Bounds on the magnetization curve of the spin-1 Heisenberg antiferromagnet on the triangle-decorated honeycomb lattice, J = (1/4, 1)

Spins 1 sit on the infinite honeycomb lattice with an extra site joined to both ends of every bond. Its 2D cell has five sites (A1, A2, B1 to B3), and A2(−1,0) is A2 shifted by (−1,0) cells. Each cell's nine bonds form two symmetry classes:
class 1, J₁ = 1/4: A1–A2, A1–A2(−1,0), A1–A2(0,−1) (original bonds, making a connected net)
class 2, J₂ = 1: A1–B1(0,−1), A1–B2, A1–B3(−1,0), A2–B1, A2–B2, A2–B3 (making a connected net)
H = Σ J Sᵢ·Sⱼ − h Σ Sᶻᵢ counts each bond once, with ħ = 1. Bound the ground-state energy per site e at every h ≥ 0, and the field h* at which all spins become polarized.

Decimal bounds and ranges are rounded outwards (lower ends down, upper ends up). Gaps come from the rounded bounds.

Let c₁, c₂ be the mean of ⟨S·S⟩ over each class, and m that of ⟨Sᶻ⟩, which by site letter is m = (2/5)m(A) + (3/5)m(B). Then e = (3/20)c₁ + (6/5)c₂ − hm. A piece with total spin T has Tᶻ ≤ T, so any rising line under its levels, plotted against T, is an operator inequality in Tᶻ. Averaged over the piece's symmetry copies, it holds for these means in any state. S₁, S₂, … are a piece's spins as listed, and a sum of spins shares its letter with its quantum number.

The bond A1–A2 has levels −2, −1, 1 at T = 0, 1, 2, so c₁ ≥ max[−2, 2m(A) − 2, 4m(A) − 3].
The bond A1–B1(0,−1) likewise gives c₂ ≥ max[−2, m(A) + m(B) − 2, 2m(A) + 2m(B) − 3].
(a) On the three-arm star {A1, B2, B1(0,−1), B3(−1,0)}, K = S₂+S₃+S₄ and T = S₁+K give S₁·K = (1/2)T(T+1) − (1/2)K(K+1) − 1. Its lowest level for each T is −2, −3, −4, −1, 3 at T = 0, 1, 2, 3, 4, and Tᶻ averages to m(A) + 3m(B). So
  3c₂ ≥ max[−4, 3m(A) + 9m(B) − 10, 4m(A) + 12m(B) − 13].
(b) On the triangle {A1, A2, B2}, T = S₁+S₂+S₃ gives S₁·S₂ + S₁·S₃ + S₂·S₃ = (1/2)T(T+1) − 3. Its lowest level for each T is −3, −2, 0, 3 at T = 0, 1, 2, 3, and Tᶻ averages to 2m(A) + m(B). So
  c₁ + 2c₂ ≥ max[−3, 2m(A) + m(B) − 3, 4m(A) + 2m(B) − 4, 6m(A) + 3m(B) − 6].

Minimizing e under these, with c₁ ≤ 1, c₂ ≤ 1, |m(A)| ≤ 1 and |m(B)| ≤ 1, gives a broken line:
h | optimal c₁, c₂ | optimal m(A), m(B) | e ≥
0 to 5/4 | −1/3, −4/3 | −2/5, 4/5 | −33/20 − (8/25)h
5/4 to 3 | 1/3, −4/3 | 0, 2/3 | −31/20 − (2/5)h
3 to 15/4 | 1/3, −7/6 | 1/6, 2/3 | −27/20 − (7/15)h
15/4 to 9/2 | 2/3, −1 | 1/3, 2/3 | −11/10 − (8/15)h
9/2 to 31/6 | 1/3, −1/3 | 1/2, 5/6 | −7/20 − (7/10)h
31/6 to 23/4 | 2/7, −1/7 | 4/7, 6/7 | −9/70 − (26/35)h
above 23/4 | 1, 1 | 1, 1 | 27/20 − h
As e is concave in h, and its slope is at least −1, only the corners need proof, each by a positive combination of the inequalities. For example:
  h = 0: e = (9/10)c₂ + (3/20)(c₁ + 2c₂) ≥ −6/5 − 9/20 = −33/20
  h = 15/4: e = (3/8)(c₂ − m(A) − m(B)) + (21/40)(c₂ − m(A) − 3m(B)) + (3/20)(c₁ + 2c₂ − 4m(A) − 2m(B)) ≥ −3/4 − 7/4 − 3/5 = −31/10
  h = 23/4: e = (3/10)(c₂ − 2m(A) − 2m(B)) + (1/5)(3c₂ − 4m(A) − 12m(B)) + (3/20)(c₁ + 2c₂ − 6m(A) − 3m(B)) ≥ −9/10 − 13/5 − 9/10 = −22/5

Trial states give upper bounds. In the cone state the spins have azimuth 0° at A1, 0° at A2, 180° at B1, 180° at B2, 180° at B3 in every cell, and one polar angle θ. So e ≤ −(21/20) sin²θ + (27/20) cos²θ − h cos θ, which is least at cos θ = (5/24)h, up to 1.
State 1 has A1 and A2 down and the rest up: c₁ = 1, c₂ = −1 and m = 1/5, so e ≤ −21/20 − (1/5)h.
State 2 has all spins up: c₁ = 1, c₂ = 1 and m = 1, so e ≤ 27/20 − h.

The pieces are added one at a time below. Gaps are relative to 1.050, the size of the trial energy at h = 0. The last column is what the inequalities allow once e is at most the trial energy, before that is rounded.
h | e ≥ from bonds | with (a) | with (b) | e ≤ | gap | m over its saturated value
0 | −2.700 | −1.900 | −1.650 | −1.050 (state 1) | 57% | ≤ 0.55
1 | −2.900 | −2.300 | −1.970 | −1.250 (state 1) | 69% | ≤ 0.65
2 | −3.100 | −2.700 | −2.350 | −1.466 (cone) | 84% | ≤ 0.79
3 | −3.300 | −3.100 | −2.750 | −1.987 (cone) | 73% | 0.11 to 0.88
4 | −3.900 | −3.534 | −3.234 | −2.716 (cone) | 49% | 0.26 to 0.97
5 | −4.500 | −4.067 | −3.850 | −3.650 (state 2) | 19% | 0.45 to 1.00

Above h = 23/4 the lower bound equals the polarized state's energy, so h* ≤ 23/4. The cone is lower than that state up to h = 24/5. Small tilts εu, with u = 3, 3, −2, −2, −2 on A1, A2, B1, B2, B3, do better. As Σ(uᵢ − uⱼ)² is 0 and 150 by class, they change a cell's energy by ε²/2 times hΣSᵢuᵢ² − ΣJSᵢSⱼ(uᵢ − uⱼ)² = 30h − 150, which is negative for h < 5. So 5.000 ≤ h* ≤ 5.750.